The best shape of cluster for the spinless t–V model on the square-octagon lattice at n = 1/2

Spinless fermions move on an infinite two-dimensional lattice with sites A, B, C and D in each cell. Each cell's bonds, with the far end's cell offset in brackets, are of two types:
  α (in squares): A–B, A–D, B–C, C–D
  β (between squares): A–C(1,0), B–D(0,1)
Each site has three bonds.

  H = Σ_bonds [−t T_ij + V q_i q_j],

with T_ij = c†_i c_j + h.c. and q_i = n_i − ½. Here t = 1 and V = 1. There are n = 1/2 fermions per site, or 2 per cell, and e is the ground-state energy per site.

Which of these clusters of eight sites gives the highest lower bound on e? Sites are named by position, so B10 is site B of cell (1,0).
  (a) A00 A10 B10 C10 A20 B20 C20 C30
  (b) A00 B00 C00 A01 B01 D01 A02 D02
  (c) A00 B00 C00 A01 B01 D01 B10 C10
  (d) A00 B00 C00 A01 D01 B10 C10 C11
  (e) A00 B00 C00 A01 C01 D01 C10 C11
  (f) A01 B01 B10 A11 B11 C11 D11 D12
  (g) A00 B00 A01 D01 B10 C10 C11 D11
  (h) A01 B10 A11 B11 C11 D11 D12 C21
  (i) A00 B00 C00 D00 A01 B01 C01 D01

Bounds are rounded outwards (lower ones down, upper ones up). Gaps come from the printed numbers.

Averaging a ground state over the lattice's symmetries keeps its energy and gives equivalent terms equal means. All sites are equivalent. So if a cluster operator h has the same total coefficient, for each type of term, as one cell of H, then 4e = ⟨h⟩, which is at least the lowest level λ of h over all sectors of particle number. Particle–hole symmetry makes a chemical potential unnecessary. A cluster's means refer to the lowest state of h, or to a mixture if there are several. A cell has four α bonds and two β bonds, so with the sites numbered as listed, equal weights are:
cluster | bonds | shape | weight of a bond (α, β) | of a site
(a) | α 23 34 56 67, β 14 27 58 | path | 1, 2/3 | 1/2
(b) | α 12 23 45 46 78, β 26 58 | tree | 4/5, 1 | 1/2
(c) | α 12 23 45 46 78, β 18 26 | tree | 4/5, 1 | 1/2
(d) | α 12 23 45 67, β 17 25 48 | tree | 1, 2/3 | 1/2
(e) | α 12 23 46 56, β 17 26 48 | tree | 1, 2/3 | 1/2
(f) | α 12 45 47 56 67, β 16 37 58 | 4-ring, four dangling sites | 4/5, 2/3 | 1/2
(g) | α 12 34 56 78, β 16 24 37 58 | 8-ring | 1, 1/2 | 1/2
(h) | α 34 36 45 56, β 15 26 38 47 | 4-ring, four dangling sites | 1, 1/2 | 1/2
(i) | α 12 14 23 34 56 58 67 78, β 28 | two 4-rings | 1/2, 2 | 1/2

Upper bounds come from trial states. Uncorrelated sites, filled at random, have energy 0. A Hartree–Fock state in a doubled cell (densities that differ by up to 0.45 on equivalent sites) gives e ≤ −0.8447. Separate strips holding 11/12 of the bonds, in matrix-product states of bond dimension 50, give e ≤ −0.8082. A gap is the distance from a lower bound to −0.8447, relative to the energy 0.8447 gained over the uncorrelated sites.

N lists the particle numbers in one optimal mixture, with uncertified probabilities.
cluster | equal weights | optimized weights | gap | N | seconds
(a) | −1.2034 | −1.1578 | 37% | 4 | 0.1
(b) | −1.0979 | −1.0200 | 21% | 2 (0.03), 3 (0.42), 4 (0.10), 5 (0.42), 6 (0.03) | 0.2
(c) | −1.1159 | −1.0185 | 21% | 3 (0.50), 5 (0.50) | 0.3
(d) | −1.1551 | −1.0185 | 21% | 3 (0.50), 5 (0.50) | 0.4
(e) | −1.1895 | −1.0102 | 20% | 4 | 0.2
(f) | −1.0025 | −0.9454 | 12% | 3 (0.50), 5 (0.50) | 0.2
(g) | −1.2989 | −1.2989 | 54% | 4 | <0.1
(h) | −0.9473 | −0.9473 | 12% | 4 | <0.1
(i) | −1.0897 | −0.9500 | 12% | 4 | 0.1

Cluster (f) is best after optimization, while with equal weights (h) is best. More bonds do not settle it: (i) has 9, against 8 in (f). Reweighting helps (e) most, by 0.1793.

For (f), h is the sum over rows of the coefficient times the average of the operators.
operators | equal share | mean at equal shares (uncertified) | optimized coefficient, rounded
T_ij on α bonds, total −4:
  T_12 | 1/5 | 0.87 | −0.24
  T_45, T_47 | 2/5 | 0.46 | −1.53
  T_56, T_67 | 2/5 | 0.39 | −2.23
T_ij on β bonds, total −2:
  T_16 | 1/3 | 0.43 | −0.69
  T_37, T_58 | 2/3 | 0.68 | −1.31
q_i q_j on α bonds, total 4:
  q_1 q_2 | 1/5 | −0.20 | 0.18
  q_4 q_5, q_4 q_7 | 2/5 | −0.11 | 1.14
  q_5 q_6, q_6 q_7 | 2/5 | −0.09 | 2.68
q_i q_j on β bonds, total 2:
  q_1 q_6 | 1/3 | −0.08 | 0.96
  q_3 q_7, q_5 q_8 | 2/3 | −0.16 | 1.04
With 0, 1, 2, … fermions the lowest levels are about 1.50, −1.95, −3.08, −3.781, −3.760, −3.781, −3.08, −1.95, 1.50. The proved minimum gives e ≥ −3.7815/4 ≥ −0.9454. Equal weights let ⟨T_12⟩ exceed ⟨T_56⟩ by 0.48, and the optimum brings both to about 0.44.

The gap 0.1007 of (f) splits among the terms of H by the difference of their uncertified means:
term | coefficient per site | mean in the bound | in the best trial state | part of the gap
T_ij on α bonds | −1 | 0.439 | 0.402 | 0.037
T_ij on β bonds | −0.5 | 0.679 | 0.572 | 0.054
q_i q_j on α bonds | 1 | −0.092 | −0.091 | 0.001
q_i q_j on β bonds | 0.5 | −0.150 | −0.132 | 0.009

Two shapes can share H, each adding its own λ. Pairing (f) with (a), (b), (c), (d), (e), (g), (h) or (i) gains nothing at this precision.

Result: −0.9454 ≤ e ≤ −0.8447, a gap of 12%. The lower bound comes from cluster (f), as worked above.

With V tripled, the optimized bounds become (a) −1.6141, (b) −1.4967, (c) −1.4837, (d) −1.4846, (e) −1.4539, (f) −1.4052, (g) −1.8195, (h) −1.4080 and (i) −1.4244, so the lead is unchanged.